Delsarte–Yudin bounds for 10 particles on the sphere S³ with the attractive–repulsive power law r³ − 2r²

N = 10 classical particles lie on the unit sphere in ℝ⁴, and r is the chord between two. The energy E sums r³ − 2r² over all 45 pairs, and E₀ is its minimum. Particles may coincide.

Bounds are rounded outwards (lower ones down, upper ones up). Gaps and the slack on the trial come from the printed bounds, and shares of the slack are rounded so that they add up.

Write r³ − 2r² as f(t), with t = x·y = 1 − r²/2. The zonal polynomials of S³ are P₁ = t, P₂ = (4t² − 1)/3, P₃ = 2t³ − t, P₄ = (16t⁴ − 12t² + 1)/5, P₅ = (16t⁵ − 16t³ + 3t)/3, … By the addition theorem, each structure factor S_k = 1 + (1/5) Σ_pairs P_k(t) is a sum of squares. For h = Σ c_k P_k,
E = 50 c₀ − 5 h(1) + Σ_pairs (f − h) + 5 Σ_(k≥1) c_k S_k,
so E₀ ≥ 50 c₀ − 5 h(1) if h ≤ f and c₁, c₂, … ≥ 0. Numerically f = −0.896 − 0.139 P₁ + 0.847 P₂ + 0.116 P₃ + 0.0362 P₄ + 0.0153 P₅ + 0.00768 P₆ + … The negative P₁ term rules out h = f.

Linear programs find h, and interval arithmetic proves h ≤ f. The dual optimum (uncertified) gives a particle w partners at each contact point t, and its first negative S_k shows the least degree worth trying next.
degree | t (w) with w ≥ 0.01 | f(t) | lower bound | next S_k ≤ −0.002 (k ≤ 20) | seconds
1 | 0.111 (9) | −1.185 | −53.34 | S₂ = −1.9 | 0.03
2 | 0.408 (9) | −1.08 | −48.58 | S₃ = −1.4 | 0.04
3 | 0.143 (6), 0.675 (3) | −1.184, −0.776 | −47.111 | – | 0.04

The best of 300 descents has, numerically, 3 kinds of site (6 + 3 + 1). Its pairs lie at t = −0.354 (×6), −0.310 (×6), −0.134 (×3), 0.234 (×3), 0.412 (×6), 0.474 (×6), 0.494 (×3), 0.506 (×12), where f = −0.9593, −0.9988, −1.120, −1.168, −1.077, −1.025, −1.006, −0.9936 (at the unrounded t). Its S_k start 2.8, 0.060, 0.19, 0.12, 0.80, 2.0. Its verified energy gives −47.111 ≤ E₀ ≤ −46.164. Random positions average −40.307, so the correlation energy (the amount that the upper bound saves) is 5.857. Relative to the correlation energy, the gap is 123% at degree 1, 41% at 2 and 16% at 3.

A short certificate is exactly
h = −0.95 + 0.68 P₂ + 0.21 P₃,
with h ≤ f proved on 12 subintervals. It has h(1) = −0.06 against f(1) = 0, so E₀ ≥ −47.20. Its slack on the trial is 1.04. From unrounded values, the S_k supply 38.8% of that, including S₂ (19.7%) and S₃ (19.1%). The table shares out the rest, assigning the trial's pairs to the nearest local minimum of f − h.
t | P₂, P₃ | f | h | pairs | share of slack
0.169 | −0.295, −0.159 | −1.181 | −1.184 | 24 | 56.0%
0.702 | 0.324, −0.01 | −0.732 | −0.732 | 21 | 5.2%

The same h gives E₀ ≥ −0.475N² + 0.03N for every N.
N | lower | upper
8 | −30.160 | −29.455
9 | −38.205 | −37.342
10 | −47.20 | −46.164
11 | −57.15 | −55.92
12 | −68.04 | −66.59